Pair creation of bosons on an open chain of three sites

The a are boson annihilation operators. Enclose the lowest eigenvalue E₀ of
  (a) H = 6a₁†a₁ + 10a₂†a₂ + 6a₃†a₃ + (3a₁a₂ + 3a₂a₃ + h.c.)
  (b) H = 8a₁†a₁ + 8a₂†a₂ + 8a₃†a₃ + (3a₁a₂ + 3a₂a₃ + h.c.)
  (c) H = 10a₁†a₁ + 8a₂†a₂ + 10a₃†a₃ + (3a₁a₂ + 3a₂a₃ + h.c.)
  (d) H = 7a₁†a₁ + 10a₂†a₂ + 7a₃†a₃ + (3a₁a₂ + 2a₂a₃ + h.c.)

Bounds are rounded outwards (lower ones down, upper ones up). Percentages come from the rounded numbers as printed.

(a) Write |A|² for A†A, and share each pair term between the squares of its two sites:
  |5a₁ + a₂†|² = 1 + 25a₁†a₁ + a₂†a₂ + (5a₁a₂ + h.c.)
  |2a₁† + 9a₂ + 2a₃†|² = 8 + 4a₁†a₁ + 81a₂†a₂ + 4a₃†a₃ + (18a₁a₂ + 4a₃†a₁ + 18a₂a₃ + h.c.)
  |a₂† + 5a₃|² = 1 + a₂†a₂ + 25a₃†a₃ + (5a₂a₃ + h.c.)
Subtracting these from H with weights 1/5, 1/9, 1/5 leaves R, where
  45R = −58 + 25a₁†a₁ + 27a₂†a₂ + 25a₃†a₃ − (20a₃†a₁ + h.c.).
Its quadratic part is diagonally dominant, hence nonnegative, so E₀ ≥ −58/45 ≥ −1.2889.

For an upper bound, take (6 − a₁†a₂† − a₂†a₃†)|0⟩. With amplitudes v₀ and vᵢⱼ, pair couplings g and frequencies ω, the energy is 2v₀Σ gᵢⱼvᵢⱼ + Σ (ωᵢ + ωⱼ)vᵢⱼ² over the squared norm. So ⟨H⟩ = [12·(−6) + 16 + 16]/38 = −20/19 ≤ −1.0526.

Hence −1.2889 ≤ E₀ ≤ −1.0526, a gap of 22% of the trial energy's depth below the vacuum (at 0). Numerically (uncertified) E₀ ≈ −1.2177, so the upper bound has 70% of the slack.

(b) Take
  |14a₁ + 3a₂†|² = 9 + 196a₁†a₁ + 9a₂†a₂ + (42a₁a₂ + h.c.)
  |3a₁† + 14a₂ + 3a₃†|² = 18 + 9a₁†a₁ + 196a₂†a₂ + 9a₃†a₃ + (42a₁a₂ + 9a₃†a₁ + 42a₂a₃ + h.c.)
  |3a₂† + 14a₃|² = 9 + 9a₂†a₂ + 196a₃†a₃ + (42a₂a₃ + h.c.)
Subtracting these from H with weights 1/28, 1/28, 1/28 leaves R, where
  28R = −36 + 19a₁†a₁ + 10a₂†a₂ + 19a₃†a₃ − (9a₃†a₁ + h.c.).
Its quadratic part is diagonally dominant, hence nonnegative, so E₀ ≥ −9/7 ≥ −1.2858.

For an upper bound, take (6 − a₁†a₂† − a₂†a₃†)|0⟩. So ⟨H⟩ = [12·(−6) + 16 + 16]/38 = −20/19 ≤ −1.0526.

Hence −1.2858 ≤ E₀ ≤ −1.0526, a gap of 22% of the trial energy's depth below the vacuum (at 0). Numerically E₀ ≈ −1.2177, so the upper bound has 71% of the slack.

(c) Take
  |6a₁ + a₂†|² = 1 + 36a₁†a₁ + a₂†a₂ + (6a₁a₂ + h.c.)
  |3a₁† + 14a₂ + 3a₃†|² = 18 + 9a₁†a₁ + 196a₂†a₂ + 9a₃†a₃ + (42a₁a₂ + 9a₃†a₁ + 42a₂a₃ + h.c.)
  |a₂† + 6a₃|² = 1 + a₂†a₂ + 36a₃†a₃ + (6a₂a₃ + h.c.)
Subtracting these from H with weights 1/4, 1/28, 1/4 leaves R, where
  28R = −32 + 19a₁†a₁ + 14a₂†a₂ + 19a₃†a₃ − (9a₃†a₁ + h.c.).
Its quadratic part is diagonally dominant, hence nonnegative, so E₀ ≥ −8/7 ≥ −1.1429.

For an upper bound, take (6 − a₁†a₂† − a₂†a₃†)|0⟩. So ⟨H⟩ = [12·(−6) + 18 + 18]/38 = −18/19 ≤ −0.9473.

Hence −1.1429 ≤ E₀ ≤ −0.9473, a gap of 21% of the trial energy's depth below the vacuum (at 0). Numerically E₀ ≈ −1.0627, so the upper bound has 59% of the slack.

(d) Take
  |6a₁ + a₂†|² = 1 + 36a₁†a₁ + a₂†a₂ + (6a₁a₂ + h.c.)
  |2a₁† + 9a₂ + a₃†|² = 5 + 4a₁†a₁ + 81a₂†a₂ + a₃†a₃ + (18a₁a₂ + 2a₃†a₁ + 9a₂a₃ + h.c.)
  |a₂† + 6a₃|² = 1 + a₂†a₂ + 36a₃†a₃ + (6a₂a₃ + h.c.)
Subtracting these from H with weights 1/6, 1/9, 1/6 leaves R, where
  9R = −8 + 5a₁†a₁ + 6a₂†a₂ + 8a₃†a₃ − (2a₃†a₁ + h.c.).
Its quadratic part is diagonally dominant, hence nonnegative, so E₀ ≥ −8/9 ≥ −0.8889.

For an upper bound, take (11 − 2a₁†a₂† − a₂†a₃†)|0⟩. So ⟨H⟩ = [22·(−8) + 17·4 + 17]/126 = −13/18 ≤ −0.7222.

Hence −0.8889 ≤ E₀ ≤ −0.7222, a gap of 23% of the trial energy's depth below the vacuum (at 0). Numerically E₀ ≈ −0.8026, so the lower bound has 52% of the slack.